A one-dimensional cluster A₃BC with contact forces

The real line holds three bosons A of mass 1, one particle B of mass 1 and one particle C of mass 9. H = Σpᵢ²/2mᵢ + Σgᵢⱼδ(xᵢ − xⱼ) over ten pairs (ħ = 1), where g(AA) = −1, g(AB) = −1, g(AC) = −3 and g(BC) = 1. Is A₃BC stable, and where is the bottom E of its spectrum?

Decimal bounds, including those on the margin of stability, are rounded outwards (lower ones down, upper ones up). Percentages come from the printed bounds.

A pair of reduced mass μ has the cusp exp(−κ|x|), with κ = −μg: κ(AA) = 1 × 1/2 = 1/2, κ(AB) = 1 × 1/2 = 1/2, κ(AC) = 3 × 9/10 = 27/10 and κ(BC) = −1 × 9/10 = −9/10. So A₂ is bound at −½ × 1/2 × 1 = −1/4, AB is bound at −½ × 1/2 × 1 = −1/4 and AC is bound at −½ × 27/10 × 3 = −81/20.

Hall–Post: the internal kinetic energy is the sum of the pairs' relative ones with weights (mᵢ + mⱼ)/13, and each weight divides that pair's energy. Dropping the BC repulsion leaves E ≥ −3 × (1/4)/(2/13) − 3 × (1/4)/(2/13) − 3 × (81/20)/(10/13) = −5109/200 = −25.5450.

Barta: E is at least the least Hψ/ψ of any positive ψ. The product ψ of the ten cusps cancels every δ, and decays in each gap at the rate a = Σκ of the pairs spanning it. With vᵢ = −∂ᵢ ln ψ/mᵢ, the ten orderings up to reflection have
ordering | a | v | Hψ/ψ = −Σ½mv² | probability
AAABC | 21/5, 37/5, 48/5, 36/5 | −21/5, −16/5, −11/5, 12/5, 4/5 | −553/25 | 0.0084
AAACB | 21/5, 37/5, 48/5, 3/5 | −21/5, −16/5, −11/5, 1, 3/5 | −526/25 | 0.1003
AABAC | 21/5, 37/5, 6, 36/5 | −21/5, −16/5, 7/5, −6/5, 4/5 | −463/25 | 0.0134
AABCA | 21/5, 37/5, 6, 21/5 | −21/5, −16/5, 7/5, 1/5, 21/5 | −598/25 | 0.0229
AACAB | 21/5, 37/5, 19/5, 3/5 | −21/5, −16/5, 2/5, 16/5, 3/5 | −499/25 | 0.2534
AACBA | 21/5, 37/5, 19/5, 21/5 | −21/5, −16/5, 2/5, −2/5, 21/5 | −589/25 | 0.0362
ABAAC | 21/5, 19/5, 6, 36/5 | −21/5, 2/5, −11/5, −6/5, 4/5 | −373/25 | 0.0260
ABACA | 21/5, 19/5, 6, 21/5 | −21/5, 2/5, −11/5, 1/5, 21/5 | −508/25 | 0.0446
ACAAB | 21/5, 6, 19/5, 3/5 | −21/5, −1/5, 11/5, 16/5, 3/5 | −418/25 | 0.3125
BAAAC | 3/5, 19/5, 6, 36/5 | −3/5, −16/5, −11/5, −6/5, 4/5 | −283/25 | 0.1823
The least value, in AABCA, proves E ≥ −598/25 = −23.9200. The probabilities go as 1/Πa, and averaging with their unrounded values gives E ≤ −17.5855.

The v need not be a gradient. Squaring ∂ᵢ + mᵢvᵢ proves E ≥ −max Σ½mv² whenever the separation speeds of two neighbours, before and after their exchange, add up to at least −2g: 2 for AA, 2 for AB, 6 for AC and −2 for BC. The optimum rounds to this, with v reversed and negated in mirror images.
ordering | v | Σ½mv²
AAABC | −3.83, −2.83, −1.83, 2.67, 0.65 | 18.47905
AAACB | −3.99, −2.99, −1.99, 0.9, 0.92 | 18.47835
AABAC | −4.07, −3.07, 0.8, −1.7, 0.9 | 18.4049
AABCA | −3.76, −2.76, 1.46, 0.17, 3.57 | 18.4459
AACAB | −3.88, −2.88, 0.22, 3.33, 1.4 | 18.41665
AACBA | −3.82, −2.82, 0.38, −0.33, 3.6 | 18.45665
ABAAC | −4.27, −0.7, −2.57, −1.57, 1.01 | 18.4868
ABACA | −3.96, −0.25, −2.47, 0.33, 3.75 | 18.4438
ACAAB | −3.76, −0.44, 2.46, 3.46, 1.75 | 18.48285
BAAAC | −2.02, −3.59, −2.59, −1.59, 1.09 | 18.4488
In AACAB, for instance, AA has 2 × 1 = 2, AC has 3.1 + 2.9 = 6 with ACAAB, CA has 3.11 + 2.89 = 6 with AAACB and AB has −1.93 + 3.93 = 2 with AACBA. Hence E ≥ −18.4868.

For an upper bound, let the rate in a gap depend freely on the two groups that it separates: a = 4 for A–A₂BC, 1.3 for B–A₃C, 8.4 for C–A₃B, 7.1 for A₂–ABC, 4.5 for AB–A₂C, 6.9 for AC–A₂B and 9.3 for BC–A₃.
ordering | probability, rounded to sum to 1 | v | Σ½mv² | contacts Σga
AAABC | 0.0178 | −4, −3.1, −2.2, 0.9, 14/15 | 19.55 | −4 − 7.1 − 9.3 + 8.4 = −12
AAACB | 0.1149 | −4, −3.1, −2.2, 8/9, 1.3 | 19.63 | −4 − 7.1 − 27.9 + 1.3 = −37.7
AABAC | 0.0240 | −4, −3.1, 0.2, −1.5, 14/15 | 17.87 | −4 − 7.1 − 6.9 − 25.2 = −43.2
AABCA | 0.0504 | −4, −3.1, 0.2, 29/90, 4 | 21.29 | −4 − 7.1 + 6.9 − 12 = −16.2
AACAB | 0.2376 | −4, −3.1, 13/45, 3.2, 1.3 | 19.15 | −4 − 21.3 − 13.5 − 1.3 = −40.1
AACBA | 0.0772 | −4, −3.1, 13/45, 0.5, 4 | 21.31 | −4 − 21.3 + 4.5 − 4 = −24.8
ABAAC | 0.0378 | −4, −0.5, −2.4, −1.5, 14/15 | 16.05 | −4 − 4.5 − 6.9 − 25.2 = −40.6
ABACA | 0.0794 | −4, −0.5, −2.4, 29/90, 4 | 19.47 | −4 − 4.5 − 20.7 − 12 = −41.2
ACAAB | 0.2445 | −4, −29/90, 2.4, 3.2, 1.3 | 17.31 | −12 − 20.7 − 4.5 − 1.3 = −38.5
BAAAC | 0.1164 | −1.3, −3.2, −2.4, −1.5, 14/15 | 13.89 | −1.3 − 4.5 − 6.9 − 25.2 = −37.9
The unrounded entries give E ≤ −18.1717, and sums of 3, 8 and 24 such functions, with identical particles told apart and then symmetrized, give −18.2215, −18.2775 and −18.2920 (3.7 s).

Against E ≤ −18.2920, relative gaps are 40% for Hall–Post, 31% for Barta and 0.88% for the unrounded v, whose bound is −18.4530 (30 ms). Dropping the BC repulsion lowers that to −19.555. Uncertified, the optimum's multipliers (and the trial state) give probability 0.242 (0.245) to AACAB, 0.213 (0.234) to ACAAB and 0.128 (0.124) to AAACB, the trial state's three likeliest orderings, while ⟨δ⟩ is 1.93 (1.91) for AA, 1.09 (1.01) for AB, 3.19 (3.19) for AC and 0.85 (0.92) for BC.

The same bound on the fragments gives thresholds of at least −17.0847 for B + A₃C, at least −10.1978 for A + A₂BC, at least −9.9119 for AB + A₂C, −101/20 for AC + A₂B, at least −4.3908 for A₂ + ABC, −5/2 for C + A₃B and −1 for BC + A₃. So A₃BC is stable, by at least 1.2073, or about 6.6% of |E|.